A relativistic kinetic energy with a quartic potential in three dimensions

(a) A particle in three dimensions has H = √(p² + M²) + V with M = 2 and V = r⁴ + r³ + 4r (ħ = c = 1). Enclose its lowest energy E₀.
(b) Enclose its lowest energy E₀ with angular momentum ℓ = 1. The rest is as in (a).
(c) Enclose its lowest energy E₀ with angular momentum ℓ = 3. The rest is as in (a).

Bounds are rounded outwards (lower ones down, upper ones up), and Kato's constant is rounded down. Gaps and percentages come from the rounded numbers as printed.

(a) As e^(−t|p|) preserves positivity, Barta's |p| ≥ (|p|φ)/φ holds for φ > 0. On the Poisson kernel b(b² + r²)^(−2), and on its integral over b, |p| acts as −∂/∂b. By Cauchy–Schwarz, √(p² + M²) ≥ k|p| + M√(1 − k²) for 0 ≤ k ≤ 1.

Kato's inequality has the constant 2/π > 5/8 here, so |p| ≥ (5/8)/r. With k = 3/5 and U = V + (3/5)((5/8)/r),
  r(U − 12/5) = r⁵ + r⁴ + 4r² − 12r/5 + 3/8 = (96/25)(r − 5/16)² + r⁵ + r⁴ + 4r²/25 ≥ 0
so E₀ ≥ 12/5 + 8/5 = 4.

φ = (4/25 + r²)^(−1) gives |p| ≥ (4/5)/(4/25 + r²). With k = 4/5 and U = V + (4/5)((4/5)/(4/25 + r²)),
  (25r² + 4)(U − 73/20) = 25r⁶ + 25r⁵ + 4r⁴ + 104r³ − 365r²/4 + 16r + 7/5 = (r − 2/5)²(25r⁴ + 45r³ + 36r² + 628r/5 + 419/200) + (11/8)(r − 22/25)² ≥ 0
so E₀ ≥ 73/20 + 6/5 = 97/20 = 4.85.

φ = (49/144 + r²)^(−2) gives |p| ≥ (7/4 − 12r²/7)/(49/144 + r²). With k = 4/5 and U = V + (4/5)((7/4 − 12r²/7)/(49/144 + r²)),
  (144r² + 49)(U − 79/20) = 144r⁶ + 144r⁵ + 49r⁴ + 625r³ − 5364r²/7 + 196r + 161/20 = r(r − 1/2)²(144r³ + 288r² + 301r + 854) + (875/92)(r − 23/25)² + 951r²/322 ≥ 0
so E₀ ≥ 79/20 + 6/5 = 103/20 = 5.15.

Upper bound. The state ψ = e^(−a²r²/2) has ⟨H⟩ ≤ √(3a²/2 + 4) + 15/(4a⁴) + 4/(√π·a³) + 8/(√π·a), by concavity of the root. That is least near a = 2.52, and a = 5/2 gives E₀ ≤ √214/4 + 12/125 + 32/(125√π) + 16/(5√π) < 5.71.

So 5.15 ≤ E₀ ≤ 5.71, a gap of 16% of the height above M + min V (3.56). Numerically (uncertified) E₀ ≈ 5.558. On the same scale the lower bounds 4.00, 4.85 and 5.15 miss it by 44%, 20% and 11%, and the upper by 4.3%.

(b) Writing ψ = rYf(r), with Y a spherical harmonic, makes f a radial function in 5 dimensions, on which |p| acts as it does there. On the Poisson kernel b(b² + r²)^(−3), and on its integral over b, |p| acts as −∂/∂b.

Kato's inequality has the constant π/2 > 25/16 here, so |p| ≥ (25/16)/r. With k = 4/5 and U = V + (4/5)((25/16)/r),
  r(U − 37/8) = r⁵ + r⁴ + 4r² − 37r/8 + 5/4 = (r − 1/2)²(r³ + 2r² + 3r/2 + 5) + r³/4 ≥ 0
so E₀ ≥ 37/8 + 6/5 = 233/40 > 5.82.

φ = (1/4 + r²)^(−2) gives |p| ≥ 2/(1/4 + r²). With k = 12/13 and U = V + (12/13)(2/(1/4 + r²)),
  (4r² + 1)(U − 144/25) = 4r⁶ + 4r⁵ + r⁴ + 17r³ − 576r²/25 + 4r + 528/325 = (r − 3/5)²(4r⁴ + 44r³/5 + 253r²/25 + 3247r/125 + 561/125) + 107r/3125 + 363/40625 ≥ 0
so E₀ ≥ 144/25 + 10/13 = 2122/325 > 6.52.

φ = (9/16 + r²)^(−3) gives |p| ≥ (15/4 − 4r²/3)/(9/16 + r²). With k = 12/13 and U = V + (12/13)((15/4 − 4r²/3)/(9/16 + r²)),
  (16r² + 9)(U − 6) = 16r⁶ + 16r⁵ + 9r⁴ + 73r³ − 1504r²/13 + 36r + 18/13 = (r − 3/5)²(16r⁴ + 176r³/5 + 5150r²/117 + 4400r/39 + 50/13) + 4279r⁴/2925 + 41r³/125 ≥ 0
so E₀ ≥ 6 + 10/13 = 88/13 > 6.76.

Upper bound. The state f = e^(−a²r²/2) has ⟨H⟩ ≤ √(5a²/2 + 4) + 35/(4a⁴) + 8/(√π·a³) + 32/(3√π·a), by concavity of the root. That is least near a = 2.63, and a = 5/2 gives E₀ ≤ √314/4 + 28/125 + 64/(125√π) + 64/(15√π) < 7.36.

So 6.76 ≤ E₀ ≤ 7.36, a gap of 12% of the height above M + min V (5.18). Numerically (uncertified) E₀ ≈ 7.184. On the same scale the lower bounds 5.82, 6.52 and 6.76 miss it by 26%, 13% and 8.2%, and the upper by 3.4%.

(c) Writing ψ = r³Yf(r), with Y a spherical harmonic, makes f a radial function in 9 dimensions, on which |p| acts as it does there. On the Poisson kernel b(b² + r²)^(−5), and on its integral over b, |p| acts as −∂/∂b.

Kato's inequality has the constant 9π/8 > 7/2 here, so |p| ≥ (7/2)/r. With k = 12/13 and U = V + (12/13)((7/2)/r),
  r(U − 127/16) = r⁵ + r⁴ + 4r² − 127r/16 + 42/13 = r(r − 2/3)²(r² + 7r/3 + 8/3) + (176/27)(r − 7/10)² + 7r/2160 + 322/8775 ≥ 0
so E₀ ≥ 127/16 + 10/13 = 1811/208 > 8.70.

φ = (4/9 + r²)^(−4) gives |p| ≥ (16/3)/(4/9 + r²). With k = 12/13 and U = V + (12/13)((16/3)/(4/9 + r²)),
  (9r² + 4)(U − 103/12) = 9r⁶ + 9r⁵ + 4r⁴ + 40r³ − 309r²/4 + 16r + 389/39 = r(r − 3/4)²(9r³ + 45r²/2 + 523r/16 + 611/8) + (4845/256)(r − 203/285)² + 353291/948480 ≥ 0
so E₀ ≥ 103/12 + 10/13 = 1459/156 > 9.35.

φ = (81/100 + r²)^(−5) gives |p| ≥ (81/10 − 10r²/9)/(81/100 + r²). With k = 12/13 and U = V + (12/13)((81/10 − 10r²/9)/(81/100 + r²)),
  (100r² + 81)(U − 131/15) = 100r⁶ + 100r⁵ + 81r⁴ + 481r³ − 38060r²/39 + 324r + 2619/65 = (r − 7/10)²(100r⁴ + 240r³ + 368r² + 4393r/5 + 70027/975) + 2(r − 3/2)² + 733r/19500 + 58427/97500 ≥ 0
so E₀ ≥ 131/15 + 10/13 = 1853/195 > 9.50.

Upper bound. The state f = e^(−a²r²/2) has ⟨H⟩ ≤ √(9a²/2 + 4) + 99/(4a⁴) + 128/(7√π·a³) + 512/(35√π·a), by concavity of the root. That is least near a = 2.85, and a = 3 gives E₀ ≤ √178/2 + 11/36 + 128/(189√π) + 512/(105√π) < 10.11.

So 9.50 ≤ E₀ ≤ 10.11, a gap of 7.7% of the height above M + min V (7.94). Numerically (uncertified) E₀ ≈ 9.941. On the same scale the lower bounds 8.70, 9.35 and 9.50 miss it by 16%, 7.4% and 5.6%, and the upper by 2.1%.